⁷⁴Rb in the p3/2–f5/2–p1/2 shell model with a contact force, spin 6

⁷⁴Rb is modelled as nine protons and nine neutrons outside an inert ⁵⁶Ni core, in the finite basis of the orbits 1p3/2, 0f5/2 and 1p1/2 at ε = 0, 0.8 and 1.1 MeV. They interact only through the contact force −C b³ δ(r₁ − r₂), for oscillator orbitals of length b, with C = 60 MeV for pairs of isospin 0 and 80 MeV for isospin 1. Bound E, the lowest of the 514 levels with spin I = 6.

After allowing for any numerical error, bounds are rounded outwards (lower ones down, upper ones up). Gaps come from the printed numbers.

Diagonal elements of the interaction V, in MeV:
p3/2–p3/2, J = 0…3: −2.88, −1.30, −0.58, −1.30
p3/2–f5/2, J = 1…4: −1.48, −0.59, −0.31, −0.59 (T = 0) and 0, −0.19, 0, −0.63 (T = 1)
p3/2–p1/2, J = 1, 2: −2.16, −1.30 (T = 0) and 0, −1.15 (T = 1)
f5/2–f5/2, J = 0…5: −2.92, −1.19, −0.67, −0.67, −0.28, −1.04
f5/2–p1/2, J = 2, 3: −0.33, −0.82 (T = 0) and −0.66, 0 (T = 1)
p1/2–p1/2, J = 0, 1: −1.44, −1.08
Between J = 0 pairs in p3/2, f5/2, p1/2, V ≈ [−2.88, −1.34, −2.04; −1.34, −2.92, −0.95; −2.04, −0.95, −1.44].

Average over all determinants of protons (p3/2)⁴ (f5/2)⁵, neutrons (p3/2)⁴ (f5/2)⁵. Pair counts times means of the unrounded V, isospin 0 then 1, are 10·(−1.296) + 18·(−0.960) for p3/2–p3/2, 20·(−0.616) + 60·(−0.274) for p3/2–f5/2 and (175/12)·(−0.938) + (365/12)·(−0.584) for f5/2–f5/2. With Σε = 8, this centroid, taken without regard to spin, is −82.44.

H is the sum over 153 pairs of V + (ε₁ + ε₂)/17, whose lowest eigenvalues, with their (J, T), are at least −5.349 (0, 1), −3.378 (1, 0), −1.938 (2, 1), −1.933 (1, 0), −1.756 (0, 1), −1.368 (3, 0), −1.258 (2, 0), −1.206 (3, 0), −1.149 (1, 0) and −0.949 (5, 0). So E ≥ 153·(−5.349) ≥ −818.40. By Yang's bound one pair state holds at most 18·8/(2·24) = 3 pairs, so filling the multiplets gives E ≥ 9·(−5.349) + 9·(−3.378) + 45·(−1.938) + 9·(−1.933) + 9·(−1.756) + 21·(−1.368) + 15·(−1.258) + 21·(−1.206) + 9·(−1.149) + 6·(−0.949) ≥ −287.92.

Minimizing ⟨H⟩ over two-body density matrices that obey necessary conditions gives a lower bound. Coupled to good angular momentum, the matrix has 63 entries, with ⟨I²⟩ = 42 (which fixes the spin only on average). D, Q and G require ⟨O†O⟩ ≥ 0 for O = aa, a†a† and a†a, and T1 and T2 require ⟨O†O + OO†⟩ ≥ 0 for a†a†a† and a†a†a, in blocks labelled by the rank and isospin of O. Where a row's optimum clearly violates a block not yet imposed, one is named.
conditions | blocks, largest size | E ≥ | gap | violated eigenvalue | time
D | 10, 5 | −576.97 | 3395% | G(1, 0): −19 | 20 ms
DQ | 20, 5 | −128.05 | 222% | G(1, 0): −0.98 | 30 ms
DG | 22, 8 | −105.28 | 61% | Q(2, 0): −0.23 | 50 ms
DQG | 32, 8 | −102.48 | 42% | T2(3/2, 1/2): −0.18 | 60 ms
+T1 | 45, 22 | −102.46 | 41% | T2(3/2, 1/2): −0.17 | 0.1 s
+T2 | 60, 66 | −99.71 | 22% | – | 0.9 s
From above, diagonalization (986 states, 0.4 s) gives −96.59. So −99.71 ≤ E ≤ −96.59 MeV, with the lower bound from the +T2 row, whose own certificate isn't printed. Gaps to that upper bound are shares of 14.15 MeV, the trial state's gain below the centroid.

In the trial state, the DQG certificate's squares make up its gap of 5.89 MeV (G 81%, Q 19%). Of its 12 G blocks, these matter most. Listed, from unrounded values, are the lowest eigenvalue at the DQ optimum, the MeV lost if the block is dropped, its squares' value in the trial state, and the main transitions in its leading square.
block | eigenvalue | loss | value | transitions
(0, 1) | −0.61 | 4.8 | 0.01 | 46% p3/2→p3/2, 34% f5/2→f5/2, 20% p1/2→p1/2
(3, 0) | −0.65 | 2.1 | 2.03 | 76% f5/2→f5/2, 12% f5/2→p1/2, 5% f5/2→p3/2
(1, 0) | −0.98 | 1.7 | 0.35 | 31% p1/2→p3/2, 28% p3/2→p3/2, 20% p3/2→p1/2
(1, 1) | −0.62 | 1.6 | 1.56 | 51% f5/2→f5/2, 20% p1/2→p1/2, 11% f5/2→p3/2
(2, 0) | −0.79 | 0.58 | 0.54 | 58% f5/2→p3/2, 29% f5/2→p1/2, 6% p3/2→f5/2
(4, 0) | −0.39 | 0.059 | 0.29 | 88% f5/2→p3/2, 12% p3/2→f5/2

The orbits' occupations (uncertified), and the number of pairs in the fullest J = 0 isotriplet:
optimum | p3/2 | f5/2 | p1/2 | pairs
DQ | 6.71 | 8.27 | 3.02 | 10.11
DQG | 7.54 | 6.78 | 3.68 | 3.68
+T1 | 7.46 | 6.90 | 3.64 | 3.73
+T2 | 7.81 | 6.32 | 3.87 | 3.08
diagonalization | 7.93 | 6.13 | 3.94 | 2.99

With ⟨H⟩ ≤ −96.59 added, the last rung proves that the lowest state has, on average, 6.27 to 8.00 nucleons in p3/2, 5.99 to 8.40 in f5/2 and 2.56 to 4.00 in p1/2. So f5/2 holds at least 1.60 fewer than the 10 of simple filling.